⁶⁴Ni in the p3/2–f5/2–p1/2–g9/2 shell model with a Gaussian force, spin 2

⁶⁴Ni is modelled as eight neutrons outside an inert ⁵⁶Ni core, in the finite basis of the orbits 1p3/2, 0f5/2, 1p1/2 and 0g9/2 at ε = 0, 0.8, 1.1 and 3.5 MeV. They interact only through the force v exp(−r₁₂²/(0.8 b)²), for oscillator orbitals of length b, with v = −32 MeV in spin singlets and 0 MeV in triplets. Bound E, the lowest of the 1,921 levels with spin I = 2 and either parity.

Bounds are rounded outwards (lower ones down, upper ones up). Gaps come from the printed numbers, and each set of other percentages is rounded to sum to 100%, counting any unlisted rest.

Some diagonal elements of the interaction V, in MeV:
p3/2–p3/2, J = 0, 2: −1.25, −0.37
p3/2–f5/2, J = 1…4: 0, −0.13, −0.05, −0.51
p3/2–p1/2, J = 1, 2: 0, −0.74
f5/2–f5/2, J = 0, 2, 4: −1.15, −0.38, −0.16
f5/2–p1/2, J = 2, 3: −0.45, −0.04
p1/2–p1/2, J = 0: −0.63
Between J = 0 pairs in p3/2, f5/2, p1/2, g9/2, V ≈ [−1.25, −0.47, −0.89, −0.59; −0.47, −1.15, −0.33, −1.11; −0.89, −0.33, −0.63, −0.42; −0.59, −1.11, −0.42, −1.30].

Average over all determinants of (p3/2)⁴ (f5/2)⁴. Pair counts times means of the unrounded V are 6·(−0.516) for p3/2–p3/2, 16·(−0.231) for p3/2–f5/2 and 6·(−0.300) for f5/2–f5/2. With Σε = 3.2, this centroid, taken without regard to spin, is −5.39.

H is the sum over 28 pairs of V + (ε₁ + ε₂)/7, whose lowest eigenvalues are at least −2.681 (J = 0⁺), −1.276 (J = 2⁺), −0.896 (J = 0⁺) and −0.497 (J = 4⁺). So E ≥ 28·(−2.681) ≥ −75.07. By Yang's bound one pair state holds at most 8·16/(2·22) = 32/11 pairs, so filling the multiplets gives E ≥ (32/11)·(−2.681) + (160/11)·(−1.276) + (32/11)·(−0.896) + (84/11)·(−0.497) ≥ −32.77.

Minimizing ⟨H⟩ over two-body density matrices that obey necessary conditions gives a lower bound. Coupled to good angular momentum, the matrix has 65 entries, with ⟨I²⟩ = 6 (which fixes the spin only on average). D, Q and G require ⟨O†O⟩ ≥ 0 for O = aa, a†a† and a†a, and T1 and T2 require ⟨O†O + OO†⟩ ≥ 0 for a†a†a† and a†a†a, in blocks labelled by the rank and parity of O. Where a row's optimum clearly violates a block not yet imposed, one is named.
conditions | blocks, largest size | E ≥ | gap | violated eigenvalue | time
D | 13, 6 | −54.69 | 2579% | G(1⁺): −4.6 | 20 ms
DQ | 26, 6 | −52.59 | 2465% | G(1⁺): −3.0 | 50 ms
DG | 29, 9 | −8.39 | 63% | Q(0⁺): −0.082 | 90 ms
DQG | 42, 9 | −8.37 | 62% | T2(1/2⁻): −0.034 | 80 ms
+T1 | 63, 16 | −8.36 | 61% | T2(1/2⁻): −0.031 | 0.2 s
+T2 | 88, 50 | −8.19 | 52% | – | 1 s
From above, diagonalization in the better parity sector (11,411 states, 0.7 s) gives −7.23. So −8.19 ≤ E ≤ −7.23 MeV, with the lower bound from the +T2 row, whose own certificate isn't printed. Gaps to that upper bound are shares of 1.84 MeV, the trial state's gain below the centroid.

In the trial state, the DQG certificate's squares make up its gap of 1.14 MeV (G 93%, D 7%, Q under 1%). Of its 16 G blocks, these matter most. Listed, from unrounded values, are the lowest eigenvalue at the DQ optimum, the MeV lost if the block is dropped, its squares' value in the trial state, and the main transitions in its leading square.
block | eigenvalue | loss | value | transitions
(1⁺) | −3.00 | 3.4 | 0.19 | 45% g9/2→g9/2, 14% p3/2→p3/2, 14% f5/2→f5/2
(3⁺) | −3.00 | 0.61 | 0.38 | 94% g9/2→g9/2
(2⁻) | −1.56 | 0.18 | 0.07 | 96% g9/2→f5/2
(3⁻) | −1.06 | 0.086 | 0.06 | 50% g9/2→f5/2, 47% g9/2→p3/2
(4⁻) | −0.97 | 0.056 | 0.05 | 37% g9/2→p3/2, 34% g9/2→f5/2, 25% g9/2→p1/2
(2⁺) | −3.00 | 0.040 | 0.26 | 70% f5/2→p3/2, 10% p1/2→p3/2, 8% f5/2→p1/2
(5⁻) | −0.97 | 0.014 | 0.04 | 65% g9/2→f5/2, 18% g9/2→p1/2, 13% g9/2→p3/2

The orbits' occupations (uncertified), and the number of pairs in the fullest J = 0 state:
optimum | p3/2 | f5/2 | p1/2 | g9/2 | pairs
DQ | 2.00 | 3.00 | 1.00 | 2.00 | 18.89
DQG | 3.71 | 2.55 | 1.49 | 0.25 | 1.67
+T1 | 3.71 | 2.54 | 1.50 | 0.25 | 1.68
+T2 | 3.71 | 2.54 | 1.51 | 0.24 | 1.67
diagonalization | 3.83 | 2.53 | 1.54 | 0.09 | 1.01

With ⟨H⟩ ≤ −7.23 added, the last rung proves that the lowest state has, on average, 2.54 to 4.00 nucleons in p3/2, 1.49 to 4.30 in f5/2, 0.09 to 2.00 in p1/2 and 0.00 to 1.00 in g9/2.